The total spin of the ground state of a Heisenberg magnet on a graph of seven sites and ten bonds

Site i has spin sᵢ and spin vector Sᵢ (ħ = 1). How large can the total spin of a ground state be, and how much does a larger spin cost?
  (a) H = S₁·S₂ + S₁·S₃ + S₁·S₄ + S₂·S₅ + S₃·S₅ + S₃·S₆ + S₄·S₅ + S₄·S₆ + S₅·S₇ + S₆·S₇, with all spins 1/2
  (b) H = S₁·S₂ + S₁·S₃ + S₁·S₄ + S₂·S₅ + S₃·S₅ + S₃·S₆ + S₄·S₅ + S₄·S₆ + S₅·S₇ + S₆·S₇, with all spins 3/2

Bounds are rounded outwards (lower ones down, upper ones up). Percentages come from the rounded numbers as printed.

(a) First take the state with
  S₁ + S₅ + S₆ (spin 3/2) and S₂ + S₃ + S₄ + S₇ (spin 2) coupled to spin 1/2 up, with scalar product −9/2 and ⟨S₁ᶻ⟩ = ⟨S₅ᶻ⟩ = ⟨S₆ᶻ⟩ = −1/6, ⟨S₂ᶻ⟩ = ⟨S₃ᶻ⟩ = ⟨S₄ᶻ⟩ = ⟨S₇ᶻ⟩ = 1/4
In a group of sites at its largest spin p, Sᵢ acts as sᵢ/p times the group's spin, and an inner bond gives sᵢsⱼ. The moments follow from a rule: if spins p and q are coupled to total spin S with Sᶻ = S, the first has the mean z component [S(S+1) + p(p+1) − q(q+1)]/(2S + 2). This gives ⟨H⟩ = −3/8 − 3/8 − 3/8 − 3/8 − 3/8 − 3/8 − 3/8 − 3/8 − 3/8 − 3/8 = −15/4 = −3.75.

If the spins of two groups of sites add up to p ≥ q, the scalar product of their spin vectors is at least −q(p + 1). Two groups of sites whose spins add up to p and q have, at total spin S, a scalar product of at least [S(S+1) − p(p+1) − q(q+1)]/2. When a block's field μ equals one of its allowed values of S, S(S+1)/2 − μS is least there. A multiplet of spin 3/2 or more has a member with Σᵢ Sᵢᶻ ≥ 3/2. On it, write H as the sum of the left sides in
  (3/5)[S₁·S₂ − (S₁ + S₂)ᶻ] ≥ (3/5)[(2 − 2·(3/4))/2 − 1] = −9/20
  (3/5)[S₆·S₇ − (S₆ + S₇)ᶻ] ≥ −9/20
  (2/5)[S₅·(S₂ + S₇) − (3/2)(S₂ + S₅ + S₇)ᶻ] ≥ (2/5)[(15/4 − 3/4 − 2)/2 − 9/4] = −7/10
  (1/5)S₅·(S₂ + S₃ + S₄ + S₇) ≥ −(1/5)·(1/2)·3 = −3/10
  (3/5)[(S₁ + S₆)·(S₃ + S₄) − (S₁ + S₃ + S₄ + S₆)ᶻ] ≥ (3/5)[(2 − 2·2)/2 − 1] = −6/5
  (2/5)[(S₁ + S₅)·(S₂ + S₃ + S₄) − (3/2)(S₁ + S₂ + S₃ + S₄ + S₅)ᶻ] ≥ (2/5)[(15/4 − 2 − 15/4)/2 − 9/4] = −13/10
  (2/5)[(S₅ + S₆)·(S₃ + S₄ + S₇) − (3/2)(S₃ + S₄ + S₅ + S₆ + S₇)ᶻ] ≥ −13/10
  (9/5)Σᵢ Sᵢᶻ ≥ 27/10
The shared terms add up: 3/5 + 2/5 = 1 for S₁·S₂, S₆·S₇, S₁·S₃, S₁·S₄, S₃·S₆, S₄·S₆; −3/5 − 3/5 − (2/5)·(3/2) + 9/5 = 0 for S₁ᶻ, S₆ᶻ; −3/5 − (2/5)·(3/2) − (2/5)·(3/2) + 9/5 = 0 for S₂ᶻ, S₇ᶻ, S₃ᶻ, S₄ᶻ; 2/5 + 1/5 + 2/5 = 1 for S₂·S₅, S₅·S₇; −(2/5)·(3/2) − (2/5)·(3/2) − (2/5)·(3/2) + 9/5 = 0 for S₅ᶻ; 1/5 + 2/5 + 2/5 = 1 for S₃·S₅, S₄·S₅. So its energy is at least −3.

Every ground state therefore has spin 1/2, and reaching spin 3/2 costs at least −3 + 15/4 = 3/4 = 0.75. Numerically (uncertified) the two energies are −3.915 and −2.658, so that is 60% of the true cost.

(b) First take the state with
  S₂ + S₃ + S₄ + S₇ (spin 6) and S₁ + S₅ + S₆ (spin 9/2) coupled to spin 3/2 up, with scalar product −63/2 and ⟨S₁ᶻ⟩ = ⟨S₅ᶻ⟩ = ⟨S₆ᶻ⟩ = −9/10, ⟨S₂ᶻ⟩ = ⟨S₃ᶻ⟩ = ⟨S₄ᶻ⟩ = ⟨S₇ᶻ⟩ = 21/20
This gives ⟨H⟩ = −21/8 − 21/8 − 21/8 − 21/8 − 21/8 − 21/8 − 21/8 − 21/8 − 21/8 − 21/8 = −105/4 = −26.25.

A multiplet of spin 7/2 or more has a member with Σᵢ Sᵢᶻ ≥ 7/2. On it, write H as the sum of the left sides in
  (5/9)[S₁·S₂ − 2(S₁ + S₂)ᶻ] ≥ (5/9)[(6 − 2·(15/4))/2 − 4] = −95/36
  (5/9)[S₆·S₇ − 2(S₆ + S₇)ᶻ] ≥ −95/36
  (4/9)[S₅·(S₂ + S₇) − (5/2)(S₂ + S₅ + S₇)ᶻ] ≥ (4/9)[(35/4 − 15/4 − 12)/2 − 25/4] = −13/3
  (1/9)S₅·(S₂ + S₃ + S₄ + S₇) ≥ −(1/9)·(3/2)·7 = −7/6
  (5/9)[(S₁ + S₆)·(S₃ + S₄) − 2(S₁ + S₃ + S₄ + S₆)ᶻ] ≥ (5/9)[(6 − 2·12)/2 − 4] = −65/9
  (4/9)[(S₁ + S₅)·(S₂ + S₃ + S₄) − (5/2)(S₁ + S₂ + S₃ + S₄ + S₅)ᶻ] ≥ (4/9)[(35/4 − 12 − 99/4)/2 − 25/4] = −9
  (4/9)[(S₅ + S₆)·(S₃ + S₄ + S₇) − (5/2)(S₃ + S₄ + S₅ + S₆ + S₇)ᶻ] ≥ −9
  (10/3)Σᵢ Sᵢᶻ ≥ 35/3
Here 5/9 + 4/9 = 1 for S₁·S₂, S₆·S₇, S₁·S₃, S₁·S₄, S₃·S₆, S₄·S₆; −(5/9)·2 − (5/9)·2 − (4/9)·(5/2) + 10/3 = 0 for S₁ᶻ, S₆ᶻ; −(5/9)·2 − (4/9)·(5/2) − (4/9)·(5/2) + 10/3 = 0 for S₂ᶻ, S₇ᶻ, S₃ᶻ, S₄ᶻ; 4/9 + 1/9 + 4/9 = 1 for S₂·S₅, S₅·S₇; −(4/9)·(5/2) − (4/9)·(5/2) − (4/9)·(5/2) + 10/3 = 0 for S₅ᶻ; 1/9 + 4/9 + 4/9 = 1 for S₃·S₅, S₄·S₅. So its energy is at least −73/3 ≥ −24.3334.

Every ground state therefore has spin at most 5/2, and reaching spin 7/2 costs at least −73/3 + 105/4 = 23/12 ≥ 1.9166. Numerically the two energies are −26.685 and −21.862, so that is 40% of the true cost.